Levels of a spiked oscillator in two dimensions, bounded by its classical partition function

In the continuum in two dimensions, H = −∇² + V(r) (ħ = 1, mass ½), with V(r) = r² + 100/r³. Bound the lowest level E for |m| = 0, 1, 2, 3, 6, 7 and 8, from integrals of the Boltzmann factor e^(−tV). Errors, in brackets, are relative to the kinetic energy.

Bounds are rounded outwards (lower ones down, upper ones up). Errors come from the printed numbers, unless stated otherwise.

Dividing out r^|m| makes each of these levels a ground state in D = 2 + 2|m| dimensions. There the classical partition function is Z = cJ/t^(D/2), with J = ∫r^(D−1) e^(−tV) dr and c = 2^(1−D)/Γ(D/2). Golden–Thompson gives e^(−tE) ≤ Z for every t (Symanzik's bound). One can instead bound the kinetic energy by the density's entropy (log-Sobolev), and then use Gibbs' variational principle. That raises the bound to E ≥ (D ln(e/2) − ln Z)/t, which is exact for an oscillator. For comparison, Hardy's inequality gives E ≥ min[V + 0.25(D − 2)²/r²]. From above, ψ = e^(−tV/2) has the energy ⟨V⟩ + 0.25t²⟨V′²⟩, where V′ = 2r − 300/r⁴. Integrals are enclosed in interval arithmetic, and errors are measured from the middle of a validated node count's interval.

For m = 0, D = 2, c = 1/2 and 14.607 < E < 14.608, with a kinetic energy near 1.12.
- Symanzik, at t = 2.9: J ≈ 3.399×10⁻¹⁶ and ln Z ≈ −37.376, so E ≥ 12.88 (154%).
- Log-Sobolev, at t = 1.9: J ≈ 9.925×10⁻¹¹, so tE is at least about 0.614 + 24.368, and E ≥ 13.14 (131%). Numerically, Gibbs' step causes 32% of the unrounded error.
- The trial state, at t = 0.49: ⟨V⟩ ≈ 13.501 and ⟨V′²⟩ ≈ 20.408, so E ≤ 14.73 (11%).

The log-Sobolev bound in the other sectors:
|m| | c | t | J | ln Z | lower
1 | 1/8 | 2.3 | 4.939×10⁻¹² | −29.779 | 13.48 (101%)
2 | 1/64 | 2.1 | 4.907×10⁻¹⁰ | −27.820 | 14.12 (62%)
3 | 1/768 | 1.8 | 1.837×10⁻⁷ | −24.505 | 14.97 (35%)
6 | 1/5898240 | 1.4 | 0.02530 | −21.622 | 18.51 (6.7%)
7 | 1/165150720 | 1.3 | 1.007 | −21.014 | 19.94 (4.1%)
8 | 1/5284823040 | 1.2 | 45.04 | −20.221 | 21.45 (2.7%)

The other two lower bounds, the trial state's upper bound, and the true level with its uncertified kinetic energy:
|m| | Hardy | Symanzik | trial state | E between | ⟨T⟩
1 | 12.50 (179%) | 13.05 (135%) | 14.97 (19%) | 14.737 and 14.738 | 1.25
2 | 12.89 (138%) | 13.42 (105%) | 15.47 (21%) | 15.123 and 15.124 | 1.62
3 | 13.54 (99.6%) | 13.91 (83%) | 16.18 (19%) | 15.750 and 15.751 | 2.22
6 | 16.69 (44%) | 16.03 (57%) | 19.27 (8.8%) | 18.839 and 18.840 | 4.91
7 | 18.05 (36%) | 16.91 (55%) | 20.57 (6.5%) | 20.182 and 20.183 | 5.98
8 | 19.53 (30%) | 17.87 (53%) | 21.97 (4.7%) | 21.639 and 21.640 | 7.08

Hardy beats Symanzik for |m| = 6, 7 and 8, but never beats log-Sobolev here.